Two proposed lower bounds for three attracting masses, 1, 1 and 9

In the 3D continuum (ħ = 1), three particles with masses 1, 1 and 9 have
H = p₁²/2 + p₂²/2 + p₃²/18 − 2/r₁₂ − 1/r₁₃ − 5/r₂₃.
E is the bottom of the spectrum at zero total momentum, with no exchange symmetry imposed.
Test these claims.
(a) Replace each −g/r by its tangent in r², −3g/(2d) + gr²/(2d³), with g/d³ = 0.9mᵢmⱼ. All six modes then have frequency √9.9, so E ≥ 3√9.9 − 1.5·(3.6^(1/3) + 8.1^(1/3) + 202.5^(1/3)).
(b) The local energy of exp(−r₁₂ − 0.9r₁₃ − 9r₂₃/2) is −12.7 − 0.9·cos θ₁ − (9/2)·cos θ₂ − 0.45·cos θ₃, with θᵢ the angle at i. A triangle's cosines sum to at most 3/2, at 60°, so E ≥ −12.7 − (0.9 + 9/2 + 0.45)/2.

Final and intermediate bounds are rounded outwards (lower ones down, upper ones up) unless marked otherwise, with their coefficients rounded in the safe direction. The gap comes from the printed bounds.

1. A trial state. Any state's mean energy bounds E from above. Put r₁₂ = x + y, r₁₃ = x + z, r₂₃ = y + z, with volume r₁₂r₁₃r₂₃ dx dy dz. For the weight exp(−αx − βy − γz), let Π = αβγ. In units of 1/Π³, the overlap (the integral of 1) is 2(α + β + γ)(αβ + αγ + βγ) − 4Π, and the integral of 1/r₁₂ is 2α²β² + (α + β + γ)Π. By parts, ψ = e^(−F) has ⟨p²⟩ = ⟨∇²F⟩/2. Take ψ = exp(−r₁₂/2 − r₁₃ − 3r₂₃).
ψ² has (α, β, γ) = (3, 7, 8), Π = 168 and overlap 2·18·101 − 4·168 = 2964. 1/r₁₂ gives 2·21² + 3024 = 3906, 1/r₁₃ gives 2·24² + 3024 = 4176 and 1/r₂₃ gives 2·56² + 3024 = 9296.
Then p₁² gives (1/2)·3906 + 4176 = 6129, p₂² gives (1/2)·3906 + 3·9296 = 29841 and p₃² gives 4176 + 3·9296 = 32064. The kinetic energy is (1/2)·6129 + (1/2)·29841 + (1/18)·32064 = 59299/3 and the net attraction is 2·3906 + 4176 + 5·9296 = 58468.
Multiplying the exponents by λ gives ⟨H⟩ ≤ 6.6689λ² − 19.726λ. At λ ≈ 1.479, E ≤ −19.726²/(4·6.6689) ≤ −14.58.

2. A bound that holds. Each of these momenta is conjugate to its pair's separation, and is squared using p₁ + p₂ + p₃ = 0:
k₁₂ = 0.8p₁ − p₂/5, k₁₂² = 0.8p₁² + p₂²/5 − 0.16p₃²
k₁₃ = 0.9p₁ − p₃/10, k₁₃² = 0.9p₁² − 0.09p₂² + p₃²/10
k₂₃ = 0.8p₂ − p₃/5, k₂₃² = −0.16p₁² + 0.8p₂² + p₃²/5
The kinetic energy is at least 0.468k₁₂² + 0.234k₁₃² + 0.534k₂₃², term by term:
p₁²: 0.8·0.468 + 0.9·0.234 − 0.16·0.534 ≤ 1/2
p₂²: 0.2·0.468 − 0.09·0.234 + 0.8·0.534 ≤ 1/2
p₃²: −0.16·0.468 + 0.1·0.234 + 0.2·0.534 ≤ 1/18
As ak² − g/r ≥ −g²/(4a), E ≥ −(4/0.468 + 1/0.234 + 25/0.534)/4 ≥ −14.91.

3. The claims.
(a) comes to −4.69 (rounded down), and is false: the trial state lies at least 9.89 below it. −1/r is concave in r², so its tangents lie above it, and the number is an upper bound.
(b) comes to −15.62 (rounded up). That's true, as E ≥ −14.91, but the argument fails. With unequal weights the equilateral triangle isn't the worst: the cosine terms reach 9/2 + 0.9 − 0.45 = 4.95, not 2.925.

Result: −14.91 ≤ E ≤ −14.58. The gap is 2.3% of the trial state's total binding, 14.58.